Weighted clusters for the mixed-spin (1, 1/2) Heisenberg model on a planar tiling (4³; 4⁴; 4⁶), J = (0.5, 0.5, −1)

Spins 1 (A and B sites) and 1/2 (C and D sites) sit on an infinite planar tiling with the polygons (4³; 4⁴; 4⁶) around its vertices. Its 2D cell has twelve sites (A, B1 to B6, C1 to C3, D1, D2), and D2(1,−1) is D2 shifted by (1,−1) cells. Each cell's 24 bonds form three symmetry classes:
class 1, J₁ = 0.5: B1–D1, B2–D1, B3–D1, B4–D2, B5–D2(1,−1), B6–D2 (making three-arm stars)
class 2, J₂ = 0.5: B1–C1, B1–C2, B2–C1, B2–C3, B3–C2, B3–C3, B4–C1, B4–C2(−1,1), B5–C2, B5–C3(0,−1), B6–C1, B6–C3(−1,0) (making a connected net)
class 3, J₃ = −1: A–B1, A–B2(0,−1), A–B3(−1,0), A–B4(0,−1), A–B5, A–B6 (making six-arm stars)
H = Σ J Sᵢ·Sⱼ counts each bond once, with ħ = 1. Bound the ground-state energy per site, e.

Bounds are rounded outwards (lower ones down, upper ones up). Unless stated otherwise, gaps and percentages come from the printed numbers.

Let c₁, c₂, c₃ be the means of ⟨S·S⟩ over each class. Then e = 0.25 c₁ + 0.5 c₂ − 0.5 c₃. Adding angular momenta shows −c₃ ≥ −1 on a bond, 3c₁ ≥ −2 on a three-arm star (D1, B1, B2, B3) and 4c₂ ≥ −5/2 on a four-arm star (C1, B1, B2, B4, B6). Multiplying by 0.5, 1/12 and 0.125 and summing gives e ≥ −0.9792.

Any state bounds e from above. These repeat a unit along the given cell vectors, perhaps with commuting or disjoint gates on top, so that interval arithmetic can evaluate them on the infinite lattice.
optimized unit | repeated by | e ≤
twelve unentangled spins | (1,0) (0,1) | −0.875 + 10⁻⁶
twelve spins with 24 commuting gates exp(−iθSᶻSᶻ), one a bond, in local axes | (1,0) (0,1) | −0.9319
two 11-site and two 1-site clusters | (1,0) (1,−2) | −0.8997
one 11-site and one 1-site cluster joined by four 3-site gates | (1,0) (0,1) | −0.9254

For Anderson's cluster bound, spread one cell's total couplings, 3 for c₁, 6 for c₂ and −6 for c₃, over the matching terms in a cluster, to make an operator W. Averaged over its symmetry copies, ⟨W⟩ = 12e in the ground state, so e ≥ λ/12 for its lowest eigenvalue λ. The weights can be tuned, and other terms added with weights that cancel over equivalent places, since neither changes that average. These are six of 40 clusters tried with tuned weights, each the best trade-off of bound and simplicity in its size range, except V, picked as a weaker contrast:
I, a class-2 bond with three of its six neighbours: B1, C1, D1, B2, A
II, a class-2 bond with four of its six neighbours: B1, C1, D1, B2, B4, A
III, a square with four of its ten neighbours: A, B1, C1, B6, D1, D2, B2, B4
IV, a class-2 bond with its six neighbours and two further sites: B1, C1, D1, B2, B6, A, C2, B4, D2, B3
V, D1 with its three neighbours and six further sites: D1, B1, B2, B3, C1, C2, C3, A, A(1,0), A(0,1)
VI, C1 with its four neighbours and six further sites: C1, B1, B2, B4, B6, D1, D2, A, A(0,1), B3, B5(−1,1)

The table has certified lower bounds on e, with the number of free weights in brackets. The gap is from a row's best bound to the best trial state's energy, relative to that energy's magnitude, 0.9319.
cluster | sites | bonds by class | equal weights | tuned weights | added pair terms | added four-site terms | gap | seconds
I | 5 | 2+2+1 | −1.0282 | −1.0215 (2) | none free | −1.0215 (3) | 9.6% | 0.1
II | 6 | 2+3+1 | −0.9958 | −0.9907 (3) | −0.9906 (5) | −0.9906 (7) | 6.3% | 0.1
III | 8 | 4+4+2 | −0.9742 | −0.9708 (2) | −0.9705 (5) | −0.9705 (29) | 4.1% | 0.4
IV | 10 | 5+6+2 | −0.9795 | −0.9615 (10) | −0.9551 (35) | not run | 2.5% | 5
V | 10 | 3+6+3 | −0.9778 | none free | none free | none free | 4.9% | 0.3
VI | 11 | 6+4+4 | −0.9587 | −0.9566 (1) | −0.9516 (5) | not run | 2.1% | 17
On VI, tuned weights close 7.8% of the gap from −0.9587 and added pair terms 19%. The 8 sites of III beat the 10 of V by 0.0073.

Number the sites of IV from 1 to 10. Each row's terms share its weight evenly.
for | terms | equal weight | mean in a ground state of that W | tuned weight
c₁ | 1–3 | 0.6 | −0.562 | 1.3
c₁ | 3–4 | 0.6 | −0.675 | 0.8
c₁ | 3–10 | 0.6 | −0.674 | 0.7
c₁ | 5–9 | 0.6 | −0.604 | 0.1
c₁ | 8–9 | 0.6 | −0.795 | 0.1
c₂ | 1–2 | 1 | −0.570 | 1.8
c₂ | 1–7 | 1 | −0.590 | 0.2
c₂ | 2–4 | 1 | −0.634 | 1.3
c₂ | 2–5 | 1 | −0.588 | 1.3
c₂ | 2–8 | 1 | −0.628 | 1.3
c₂ | 7–10 | 1 | −0.828 | 0.1
c₃ | 1–6 | −3 | 0.985 | −4.9
c₃ | 5–6 | −3 | 0.991 | −1.1
Equal weights let c₂ be −0.828 on 7–10 but −0.570 on the equivalent 1–2. Tuning gives these two terms the weights 0.10 and 1.8, and both means become −0.614 in a mixture of the tuned W's lowest states. For total Sᶻ = 2, 3, 4, 5, 6, W's lowest levels are −11.5407, −11.5407, −11.5407, −11.3219, −10.9967, and no other sector goes below the least of them. With these rounded weights, interval Cholesky factorization proves W ≥ −11.5408, so e ≥ −0.9618. The table's −0.9615 comes from a separate certificate, with the weights tuned to seven decimals.

That optimum still tells apart operators that the lattice makes equivalent. Added terms equalize the sets (a), (b) and (c) in turn, each the best of up to four tried, using seven of the 25 further free weights.
set | added terms | mean just before its turn | weight
(a) | S·S on 2–6 | −0.510 | 0.38
(a) | S·S on 6–7 | −0.613 | −0.38
(b) | S·S on 1–9 | −0.546 | −0.22
(b) | S·S on 3–5 | −0.438 | 0.1
(b) | S·S on 3–8 | −0.422 | 0.17
(b) | S·S on 4–9 | −0.536 | −0.05
(c) | S·S on 1–4 | 1.000 | 1
(c) | S·S on 1–10 | 0.981 | −0.61
(c) | S·S on 4–10 | 0.981 | −0.76
(c) | S·S on 5–8 | 1.000 | 0.37
The 13 earlier weights are now 1.27, 0.78, 0.7, 0.19, 0.06, 1.71, 0.37, 1.35, 1.31, 1.23, 0.03, −4.82, −1.18. With this rounding, W ≥ −11.4770, so e ≥ −0.9565, a gain of 0.0053. With unrounded weights, the three steps bring 37%, 30% and 33% of the gain. The table's −0.9551 comes from a separate certificate, with all 35 free weights tuned to seven decimals.

The best lower bound is the table's entry for VI with added pair terms, whose certificate isn't printed. So −0.9516 ≤ e ≤ −0.9319, which is 0.0569 to 0.0766 below the unentangled state's −0.875. Quantum Monte Carlo on 768 sites at temperature 1/20 gives an uncertified −0.9418 ± 0.0002, 50% of the way from the lower bound to the upper.
uncertified mean | optimum of cluster VI | best trial state | difference × coefficient in e
c₁ | −0.6315 | −0.6151 | 0.0041
c₂ | −0.6048 | −0.5896 | 0.0076
c₃ | 0.9826 | 0.9668 | 0.0079
The last column adds up to 0.0196, which differs from cluster VI's gap of 0.0197 owing to rounding.

Retuning cluster IV, without added terms, at other values of J₁ gives these bounds, beside its uncertified means:
J₁ | e ≥ | c₁ | c₂ | c₃
−0.1 | −0.8298 | 0.49 | −0.62 | 0.99
0.1 | −0.8355 | −0.61 | −0.62 | 0.99
0.3 | −0.8977 | −0.63 | −0.61 | 0.99
0.7 | −1.0259 | −0.65 | −0.61 | 0.99
0.9 | −1.0908 | −0.65 | −0.61 | 0.98
1.3 | −1.2213 | −0.65 | −0.61 | 0.98
Used as a trial state at another J₁, the original ground state has energy e + (0.5 c₁)(J₁ − 0.5), which can't be below that row's bound. Since e ≤ −0.9319, J₁ = 1.3 gives c₁ ≥ (−1.2213 + 0.9319)/0.4 ≥ −0.724 and J₁ = 0.1 gives c₁ ≤ (−0.8355 + 0.9319)/(−0.2) ≤ −0.482.